The transverse-field Ising model on a 7-site fragment of the face-centred cubic lattice, at Γ = 1.5

With Pauli matrices on 7 sites, H = C − Γ Σ Xᵢ and C = Σ J ZᵢZⱼ over 13 bonds:
J = −1 on 1–2, 1–3, 1–5, 2–4, 2–5, 3–4, 3–5, 3–6, 4–5, 4–6, 5–6, 5–7, 6–7
Bound the lowest energy E₀.

Bounds are rounded outwards (lower ones down, upper ones up), and the values g(b) are rounded down before they are summed. Errors come from the printed bounds.

C is least, −13, in 2 configurations, such as all up. So −13 − 7×1.5 = −23.5 ≤ E₀ ≤ −13. Give each site half of its bonds' energy, of size at most ½Σ|J|. Xᵢ anticommutes with that, so E₀ ≥ −√(1.5² + 1²) − 2×√(1.5² + 1.5²) − 3×√(1.5² + 2²) − √(1.5² + 3²) ≥ −16.900.

No off-diagonal element is positive, so E₀ ≥ min Hψ/ψ over configurations, for any ψ > 0 (Barta). Take ψ = r^(C/2) with r = 0.736. If flipping site i raises C by 2bᵢ, then Hψ/ψ = Σ g(bᵢ) with g(b) = −b/2 − 1.5×0.736ᵇ, which is at least −3.239 at b = 6, −2.441 at 4, −2.099 at 3, −1.813 at 2, −1.604 at 1, −1.5 at 0, −1.539 at −1, −1.77 at −2, −2.263 at −3, −3.112 at −4, −6.437 at −6. The worst configuration at each value of C:
C | configurations | down spins of the worst | Hψ/ψ
−13 | 2 | {} | g(6) + 3g(4) + 2g(3) + g(2) ≥ −16.573
−9 | 2 | {1…6} | 3g(4) + 2g(3) + g(2) + g(−2) ≥ −15.104
−7 | 4 | {1} | 3g(4) + 2g(2) + g(1) + g(−3) ≥ −14.816
−5 | 10 | {6} | g(4) + 2g(3) + 2g(2) + g(0) + g(−4) ≥ −14.877
−3 | 8 | {1,3,4,5,6} | g(4) + 3g(2) + g(1) + g(−2) + g(−3) ≥ −13.517
−1 | 30 | {5} | 3g(2) + 2g(1) + g(0) + g(−6) ≥ −16.584
1 | 36 | {2,3} | 3g(2) + g(0) + g(−1) + g(−3) + g(−4) ≥ −13.853
3 | 20 | {5,6} | 2g(1) + 2g(0) + 2g(−2) + g(−4) ≥ −12.86
5 | 16 | {2,3,5,6} | 3g(0) + g(−1) + g(−2) + g(−3) + g(−4) ≥ −13.184
So Barta's bound is E₀ ≥ −16.584.

The eigenvector certifies −15.35913 ≤ E₀ ≤ −15.35912. It has mean X ≈ 0.46, and weight ≈ 0.67 on the 2 minima of C. Optimized Barta and Rayleigh bounds, with sizes counted after symmetry, and errors from that upper end relative to the 2.35912 that it gains below −13:
  log ψ ∝ C (1 parameter): −16.571 (51%) and −15.184 (7.4%)
  a weight per bond (9 parameters): −16.009 (28%) and −15.197 (6.9%)
  + ZᵢZⱼ at distance 2 (13 parameters): −15.623 (11%) and −15.298 (2.6%)
  + any function of each bᵢ (22 parameters): −15.3654 (0.27%) and −15.35899 (<0.01%)
Minimizing ⟨H⟩ subject only to ⟨O†O⟩ ≥ 0 needs no enumeration. It gives −15.665 (13%; 44 moments) with O spanned by 1 and single Paulis, −15.665 (13%; 98 moments) with bond ZZ too and −15.375 (0.67%; 487 moments, 0.3 s) with all bond strings.

The two simple lower bounds at other fields, each retuned:
Γ | anticommutation ≥ | r | Barta ≥ | E₀ ≤
0.25 | −13.13 | 0.53 | −13.21 | −13.06
1 | −14.90 | 0.681 | −14.85 | −14.03
3 | −24.93 | 0.837 | −24.07 | −22.70
10 | −71.31 | 0.9488 | −70.70 | −70.36